Conditions for an energy difference from 2-RDM bounds: 7 electrons in 6 orbitals of the aminomethyl radical with the three bonds at N each 8° out of plane

The aminomethyl radical (CH₄N, SMILES [CH2]N), with the three bonds at N each 8° out of plane. Bond lengths in Å: C–N 1.39; N–H5, N–H6 1.01. We keep 7 electrons in 6 localized ROHF/6-31G orbitals of the doublet, and freeze the other 10. Filled in the mean field: 1 = σ(N–H5), 2 = σ(N–H6), 3 = π(C–N). Half filled: 4 = π*(C–N). Empty: 5 = σ*(N–H5), 6 = σ*(N–H6).

H = Σ h_pq E_pq + ½ Σ (pq|rs)(E_pq E_rs − δ_qr E_ps), where E_pq = a_p†a_q + b_p†b_q, and a and b annihilate up and down electrons. Our bounds are for this finite model, defined by these rounded integrals, with h_pq = h_qp, (pq|rs) = (qp|rs) = (rs|pq) and all others zero. Repulsion integrals under 12 were replaced by their mean field. All energies are in millihartree.
h11 = −3797, h22 = −3797, h33 = −3357, h44 = −2222, h55 = −2678, h66 = −2678, h12 = −211, h13 = 46, h14 = 13, h15 = −552, h16 = −47, h23 = 46, h24 = 13, h25 = −47, h26 = −552, h34 = 383, h45 = −3, h46 = −3, h56 = −14
(11|11) = 759, (11|22) = 475, (11|33) = 515, (11|44) = 311, (11|55) = 681, (11|66) = 451, (22|22) = 759, (22|33) = 515, (22|44) = 311, (22|55) = 451, (22|66) = 681, (33|33) = 585, (33|44) = 379, (33|55) = 477, (33|66) = 477, (44|44) = 516, (44|55) = 293, (44|66) = 293, (55|55) = 671, (55|66) = 428, (66|66) = 671
(12|12) = 23, (13|13) = 42, (15|15) = 171, (16|16) = 22, (23|23) = 42, (25|25) = 22, (26|26) = 171, (34|34) = 77, (35|35) = 21, (36|36) = 21, (56|56) = 20
(11|12) = 24, (11|14) = −15, (11|15) = 53, (11|25) = 31, (11|26) = 122, (11|34) = −99, (22|12) = 24, (22|15) = 122, (22|16) = 31, (22|24) = −15, (22|26) = 53, (22|34) = −99, (33|12) = 13, (33|13) = −16, (33|15) = 123, (33|23) = −16, (33|26) = 123, (33|34) = −90, (33|56) = −21, (44|15) = 50, (44|26) = 50, (44|34) = 66, (44|56) = −13, (55|12) = 14, (55|14) = −13, (55|25) = 24, (55|26) = 117, (55|34) = −88, (66|12) = 14, (66|15) = 117, (66|16) = 24, (66|24) = −13, (66|34) = −88
(12|15) = 14, (12|16) = 18, (12|25) = 18, (12|26) = 14, (12|56) = 15, (13|14) = −18, (13|23) = 19, (13|35) = 24, (15|26) = 56, (15|34) = −35, (16|25) = 14, (16|56) = 18, (23|24) = −18, (23|36) = 24, (25|56) = 18, (26|34) = −35

Let Δ be the energy of the lowest triplet with 6 electrons less that of the lowest doublet with 7, which is an ionization energy within these orbitals. The difference of two lower bounds only estimates Δ. A rigorous window takes each lower bound against the other state's upper bound, so its width is the sum of the two gaps. Which conditions narrow it? The variational 2-RDM (two-electron reduced density matrix) lower bound, or bootstrap, is a semidefinite program. Its unknowns are the one- and two-body moments (expectation values), and it minimizes ⟨H⟩ under conditions that the true state meets. The moments that it finds, the minimizer, need not be those of any state. They can be taken real, and averaged over spin rotations. For an open shell, averaging over rotations makes the program smaller but the bound weaker. We start with the sum rules ⟨N⟩ = 7, ⟨E_pq N⟩ = 7⟨E_pq⟩ and ⟨S²⟩ = ¾ for the doublet, or ⟨N⟩ = 6, ⟨E_pq N⟩ = 6⟨E_pq⟩ and ⟨S²⟩ = 2 for the triplet, and with ⟨O†O⟩ ≥ 0 for every O that removes two electrons (the P condition), adds two (Q) or moves one (G). At each step we try further conditions, going on to larger ones, up to a limit, if none gains much. We shortlist them by their results, and from that list keep for both states the cheapest that narrows the window at least nine tenths as much as the best. Where a cost differs between the states we give the larger.

For orbital 1, say, n1 = E11, m1 = 2 − n1, q1 = n1 − 1, S1 is its spin, and z1, s1 and d1 project on zero, single and double occupation. Numbers are computed in floating point unless they are called proved. Proved bounds are rounded outwards. Unproved energies and gains can be off by 1 in their last digit, as we round them so that they add up. Working uses the printed numbers, an expectation value given without working uses the unrounded moments, and a 0 may be a small number rounded.

The upper bounds come from trial states. Their main configurations are given as the number of electrons in each orbital, with their weights rounded down.
With 7 electrons, the lowest doublet eigenvector is at −14327.525, with 222100 98.0%, 022120 0.74%, 202102 0.74%, 112111 0.15%, 121210 0.08%, 211201 0.08%.
With 6 electrons, the lowest triplet eigenvector is at −13941.627, with 221100 95.6%, 121110 1.2%, 211101 1.2%, 021120 0.51%, 201102 0.51%, 212100 0.26%.
They put Δ at 385.898.

Step 1. P, Q and G leave gaps of 1.801 and 8.762. So the difference of the two lower bounds has an error of −6.961, and the window on Δ has width 10.563.

We look at the doublet. We show a few of the moments, rounded, in units of 10⁻⁴. We mostly pick ones that differ a lot from the trial state's, or that a test below depends on.
moment | meaning | trial state | minimizer
m1m2 | holes in σ(N–H5) times holes in σ(N–H6) | 20 | 51
m1n6 | holes in σ(N–H5) times electrons in σ*(N–H6) | 23 | 83
m2n5 | holes in σ(N–H6) times electrons in σ*(N–H5) | 23 | 83
n5n6 | electrons in σ*(N–H5) times electrons in σ*(N–H6) | 19 | 113
E51² | a pair from σ(N–H5) to σ*(N–H5) | −1728 | −1786
E62² | a pair from σ(N–H6) to σ*(N–H6) | −1728 | −1786
E61E25 | electrons from σ(N–H5) to σ*(N–H6) and from σ*(N–H5) to σ(N–H6) | −1 | −19
Against the trial state, the minimizer changes the terms of H that move no electrons by +2.20. Among the others, it saves most on moving a pair from σ(N–H5) to σ*(N–H5) (−0.99), then a pair from σ(N–H6) to σ*(N–H6) (−0.99), then two electrons from σ(N–H5) and π(C–N) to π*(C–N) and σ*(N–H5) (−0.46).

To find the numbered tests, we scan thousands of simple inequalities at the minimizer, and pick a few that it breaks, favouring short ones with a large estimated gain.

Erdahl's T2 condition is ⟨O†O + OO†⟩ ≥ 0 for any sum O of products of a creator followed by two annihilators. The three-body terms cancel. T2′ extends T2 by letting each of its two squares add its own single annihilators, on any of the same orbitals, to O.
(1) This tests the amplitude for moving two electrons from σ(N–H5) and σ*(N–H5) to σ(N–H6) and σ*(N–H6) with the T2′ operators u = E52a6, v = E61a6 and w = m2a1, writing (u,v) for ⟨u†v + vu†⟩.
(u,u) = ⟨n6 + ½ m2n5 − ½ m2n6 − ½ n5n6 − 2 S2·S5⟩ = 193 + ½(83) − ½(354) − ½(113) − 2(8) = −15, which is already impossible
(v,v) = ⟨n6 − d6 − 2 S1·S6⟩ = 193 − 86 − 2(8) = 91
(w,w) = ⟨m2 + 2 z2⟩ = 188 + 2(82) = 352
(u,v) = ⟨E61E25⟩ = −19
(u,w) = ⟨½ E61E25⟩ = ½(−19) = −9.5
(v,w) = ⟨−½ m2n6⟩ = −½(354) = −177
For O = 3u + 2v + w, (O,O) = 9(−15) + 4(91) + 352 + 12(−19) + 6(−9.5) + 4(−177) = −412, which is impossible. The trial state gives 148. Mixing in 412/560 ≈ 74% of the trial state would repair it, so alone it can close at most that much of the gap.

We look at the triplet.
moment | meaning | trial state | minimizer
q4 | excess electrons in π*(C–N) | 0 | −317
s4 | π*(C–N) singly occupied | 9999 | 9667
m1n5 | holes in σ(N–H5) times electrons in σ*(N–H5) | 358 | 519
S3·S6 | spin correlation of π(C–N) and σ*(N–H6) | 26 | 80
E51² | a pair from σ(N–H5) to σ*(N–H5) | −1450 | −1862
Against the trial state, the minimizer changes the terms of H that move no electrons by +10.95. Among the others, it saves most on moving a pair from σ(N–H5) to σ*(N–H5) (−7.05), then a pair from σ(N–H6) to σ*(N–H6) (−7.05), then an electron from π(C–N) to π*(C–N) (−3.27).

(2) An odd number of electrons in σ(N–H5), π*(C–N) and σ*(N–H5) leaves a net spin. With Y = m1 + q4 − n5 and T = S1 − S4 + S5, Y + 2Tz is odd, so its square is at least 1, and averaging over rotations gives 3Y² + 4T² ≥ 3.
⟨Y²⟩ = ⟨1 + m1 + n5 + 2 z1 − s4 + 2 d5 + 2 m1q4 − 2 m1n5 − 2 q4n5⟩ = 10000 + 354 + 326 + 2(101) − 9667 + 2(95) + 2(−2) − 2(519) − 2(−2) = 367
⟨T²⟩ = ⟨¾ s1 + ¾ s4 + ¾ s5 − 2 S1·S4 + 2 S1·S5 − 2 S4·S5⟩ = ¾(152) + ¾(9667) + ¾(136) − 2(58) + 2(−88) − 2(64) ≈ 7046
⟨3Y² + 4T² − 3⟩ = 3(367) + 4(7046) − 30000 = −715, which is impossible. The trial state gives 248.

(3) The spin of π(C–N) can couple to σ*(N–H6) only while that holds one electron, and S3·S6 is −¾ in a singlet and ¼ in a triplet. So S3·S6 ≤ ¼ s6.
⟨¼ s6 − S3·S6⟩ = ¼(136) − 80 = −46, which is impossible. The trial state gives 9.6. So alone it can close at most 46/55.6 ≈ 83% of the gap.

T1 is like T2, but for products of three annihilators. Braces limit O to some orbitals. Three sets in braces give the orbitals for each of O's three factors. Doublet or quartet limits O to that spin. We can ask that a few orbitals have a positive reduced density matrix, with only the electron numbers and spins that the other orbitals can complete. Its higher moments are new unknowns, shared with any other condition on those orbitals.
A condition's cost is its number of Lagrange multipliers: one for an equation or inequality, and r(r + 1)/2 for each spin block with r rows, which makes 2034 for P, Q and G. Its gain is the rise in the bound when we add it and solve again.
To search for good orbitals for a type of condition, we estimate the gains of many choices for one state, solve with up to three of the most promising, and list the best for that state. Other candidates may just take the orbitals of a numbered test. In all we solve with 15 conditions, and list 9.
condition | cost | doublet's gain | triplet's gain | error | width
(1) alone | 1 | 0.110 | 0.000 | −7.071 | 10.453
(3) alone | 1 | 0.000 | 0.800 | −6.161 | 9.763
density matrix of {3,6} | 15 | 0.000 | 0.804 | −6.157 | 9.759
(2) for every choice of orbitals | 60 | 0.024 | 2.132 | −4.853 | 8.407
T1 on {1,2}{1,5,6}{2,5,6} | 181 | 0.559 | 0.649 | −6.871 | 9.355
T1 on {1,3,4,5} | 220 | 0.096 | 3.183 | −3.874 | 7.284
doublet T1 on {5,6}{1,2,3}{4,5,6} | 300 | 0.118 | 3.369 | −3.710 | 7.076
quartet T2 on {1,2,5,6} | 300 | 0.858 | 0.126 | −7.693 | 9.579
T1 on {1,2}{5,6}{3,4,5,6} | 355 | 0.178 | 5.077 | −2.062 | 5.308
We keep T1 on {1,2}{5,6}{3,4,5,6}, and the gaps become 1.623 and 3.685.

Step 2. The triplet has the larger gap.
moment | meaning | trial state | minimizer
q3 | excess electrons in π(C–N) | 54 | 90
s3 | π(C–N) singly occupied | 9944 | 9906
m2n6 | holes in σ(N–H6) times electrons in σ*(N–H6) | 358 | 420
n5n6 | electrons in σ*(N–H5) times electrons in σ*(N–H6) | 18 | 59
E51² | a pair from σ(N–H5) to σ*(N–H5) | −1450 | −1600

The negative eigenvalues of the whole T1 matrix, over spin orbitals, add up to −639 in those units, with most weight on products of the orbitals 135 (13%), 236 (13%), 125 (10%) and 126 (10%). Those of T2 add up to −2325, led by 1†13 (5%), 2†23 (5%), 5†35 (4%) and 6†36 (4%).

(4) This tests the amplitude for moving two electrons from σ(N–H6) and σ*(N–H5) to σ(N–H5) and σ*(N–H6) with the T2 operators u = E56a2, v = E52a6 and w = E12a2.
(u,u) = ⟨n6 + ½ m2n5 − ½ m2n6 − ½ n5n6 − 2 S5·S6⟩ = 59
(v,v) = ⟨n6 + ½ m2n5 − ½ m2n6 − ½ n5n6 − 2 S2·S5⟩ = 50
(w,w) = ⟨½ m1 + z2 − ½ m1m2⟩ = 217
(u,v) = ⟨−½ n6 − ¼ m2n5 + ¼ m2n6 + ¼ n5n6 + S2·S5 − S2·S6 + S5·S6⟩ = 61
(u,w) = ⟨½ E12E65⟩ = −110
(v,w) = ⟨−½ E12E65 − ½ E62E15⟩ = −49
For O = 3u − 2v + w, (O,O) = 9(59) + 4(50) + 217 − 12(61) + 6(−110) − 4(−49) = −248, which is impossible. The trial state gives 251.

We solve with 16 conditions, and list 7.
condition | cost | doublet's gain | triplet's gain | error | width
(4) with any coefficients | 6 | 0.087 | 0.033 | −2.116 | 5.188
T2 on {1,5}†{2}{2,6} | 24 | 0.103 | 0.064 | −2.101 | 5.141
T2 on {2,3,6}†{3}{2,6} | 99 | 0.000 | 0.635 | −1.427 | 4.673
T1 on {2,3}{1,2,6}{1,2,6} | 130 | 0.138 | 0.763 | −1.437 | 4.407
doublet T1 on {5,6}{1,2,5}{1,2,6} | 171 | 0.490 | 0.220 | −2.332 | 4.598
T1 on {1,2,3,5} | 220 | 0.196 | 0.808 | −1.450 | 4.304
quartet T2 on {2,3,5,6} | 300 | 0.209 | 0.253 | −2.018 | 4.846
We keep T1 on {1,2,3,5}, and the gaps become 1.427 and 2.877.

Step 3. The triplet has the larger gap.
moment | meaning | trial state | minimizer
q3 | excess electrons in π(C–N) | 54 | 90
q4 | excess electrons in π*(C–N) | 0 | −23
s3 | π(C–N) singly occupied | 9944 | 9906
q4n5 | excess electrons in π*(C–N) times electrons in σ*(N–H5) | 0 | −63
E62² | a pair from σ(N–H6) to σ*(N–H6) | −1450 | −1602

(5) An orbital that is empty or doubly occupied acts as a spin ½ (Anderson's pseudospin), which adding a pair flips. W = ¼[(n4 − 1)(n6 − 1) + (E46² + E64²)] is a product of the pseudospins of π*(C–N) and σ*(N–H6). It is ¼ or −¾ if neither is singly occupied, and otherwise 0. So W ≤ ¼(1 − s4).
⟨¼(1 − s4) − W⟩ = ⟨¼ + ¼ q4 − ¼ s4 − ¼ q4n6 − ½ E64²⟩ = 2500 + ¼(−23) − ¼(9974) − ¼(9) − ½(2) = −2.5, which is impossible. The trial state gives 0.3.

(6) This tests the amplitude for moving an electron from σ(N–H6) to σ*(N–H6) with the T2′ operators u = E43a6, v = q4a6 and w = E42a3.
(u,u) = ⟨½ − ½ q3 + ½ q4 − ½ q3q4 + ½ q3n6 − ½ q4n6 − 2 S3·S4⟩ = 1
(v,v) = ⟨1 − s4⟩ = 26
(w,w) = ⟨½ + ½ q3 − ½ q4 − ½ m2q3 + ½ m2q4 − ½ q3q4 − 2 S2·S4⟩ = 5038
(u,v) = ⟨−E43 + E43n4 + ½ E43n6⟩ = −19
(u,w) = ⟨½ E32E63 − ½ E42E64⟩ = −247
(v,w) = ⟨½ E42E63⟩ = −17
For O = 20u + 9v + w, (O,O) = 400(1) + 81(26) + 5038 + 360(−19) + 40(−247) + 18(−17) = −9482, which is impossible. The trial state gives 5588. So alone it can close at most 9482/15070 ≈ 63% of the gap.

We solve with 13 conditions, and list 8.
condition | cost | doublet's gain | triplet's gain | error | width
(5) alone | 1 | 0.000 | 0.006 | −1.444 | 4.298
(6) alone | 1 | 0.000 | 0.039 | −1.411 | 4.265
(5) for every choice of orbitals | 30 | 0.013 | 0.006 | −1.457 | 4.285
density matrix of {2,5,6} | 104 | 0.218 | 0.062 | −1.606 | 4.024
T2 on {2,6}†{2,3}{2,6} | 126 | 0.000 | 0.594 | −0.856 | 3.710
quartet T2 on {2,6}†{1,3,5,6}{2,3,5,6} | 210 | 0.143 | 0.246 | −1.347 | 3.915
doublet T1 on {2,6}{2,5,6}{1,2,3,5} | 300 | 0.289 | 1.311 | −0.428 | 2.704
T1 on {2,6}{2,5,6}{1,3,5,6} | 328 | 0.290 | 1.311 | −0.429 | 2.703
We keep doublet T1 on {2,6}{2,5,6}{1,2,3,5}, and the gaps become 1.138 and 1.566.

Step 4. The triplet has the larger gap.
moment | meaning | trial state | minimizer
s3 | π(C–N) singly occupied | 9944 | 9907
q3n5 | excess electrons in π(C–N) times electrons in σ*(N–H5) | 0 | 56
q4n5 | excess electrons in π*(C–N) times electrons in σ*(N–H5) | 0 | −49
q4n6 | excess electrons in π*(C–N) times electrons in σ*(N–H6) | 0 | −51
E51² | a pair from σ(N–H5) to σ*(N–H5) | −1450 | −1490

(7) An odd number of electrons in σ*(N–H5) and σ*(N–H6) leaves a net spin. With Y = 2 q4 + n5 + n6 − 1 and T = S5 + S6, Y + 2Tz is odd, so 3Y² + 4T² ≥ 3.
⟨Y²⟩ = ⟨5 − 4 q4 − n5 − n6 − 4 s4 + 2 d5 + 2 d6 + 4 q4n5 + 4 q4n6 + 2 n5n6⟩ = 50000 − 4(−21) − 266 − 264 − 4(9974) + 2(59) + 2(59) + 4(−49) + 4(−51) + 2(35) = 9564
⟨T²⟩ = ⟨¾ s5 + ¾ s6 + 2 S5·S6⟩ = ¾(148) + ¾(146) + 2(−5) = 210.5
⟨3Y² + 4T² − 3⟩ = 3(9564) + 4(210.5) − 30000 = −466, which is impossible. The trial state gives 72.

We solve with 32 conditions, and list 11. From a long list like this one we also drop some at random, but never the best of all for that state.
condition | cost | doublet's gain | triplet's gain | error | width
(7) for every choice of orbitals | 60 | 0.000 | 0.028 | −0.400 | 2.676
T1 on {2,6}{3,6}{2,4,6} | 101 | 0.008 | 0.101 | −0.335 | 2.595
density matrix of {4,5,6} | 104 | 0.010 | 0.030 | −0.408 | 2.664
doublet T1 on {2,6}{1,3,6}{1,2,3,5} | 435 | 0.134 | 0.112 | −0.450 | 2.458
T2′ on {1,3,4} | 606 | 0.008 | 0.061 | −0.375 | 2.635
T1 on {2,3,4}{2,5,6}{3,4,5,6} | 721 | 0.138 | 0.250 | −0.316 | 2.316
T1 on {1,3,4,5,6} | 875 | 0.093 | 0.273 | −0.248 | 2.338
quartet T2 on {1,3,5}†{1,3,4,5,6}{2,3,4,5,6} | 1035 | 0.091 | 0.009 | −0.510 | 2.604
quartet T2 on {1,2,5,6}†{1,3,4,5,6}{2,3,4,5,6} | 1830 | 0.427 | 0.020 | −0.835 | 2.257
doublet T1 | 2485 | 0.524 | 1.074 | +0.122 | 1.106
all of T1 | 2695 | 0.524 | 1.074 | +0.122 | 1.106
We keep doublet T1, and the gaps become 0.614 and 0.492.

For comparison, P, Q and G would leave 0.614 and 0.492 with all of T1 at a cost of 2695, or 0.040 and 0.169 with all of T2′ at a cost of 30201.

For the member of the multiplet with Sz = S, which S₊ annihilates, instead of the average over rotations, P, Q and G alone would cost 5772 and leave an energy gap of 1.328 for the doublet and 0.958 for the triplet.

For the conditions that we kept, the Lagrange multipliers write H as a constant plus terms with nonnegative expectation values (a sum-of-squares certificate, too long to print). Rounding them and the trial states, checking in exact arithmetic and rounding the result outwards proves −14328.139 ≤ E(doublet) ≤ −14327.525 and −13942.120 ≤ E(triplet) ≤ −13941.627.
So 385.405 ≤ Δ ≤ 386.512.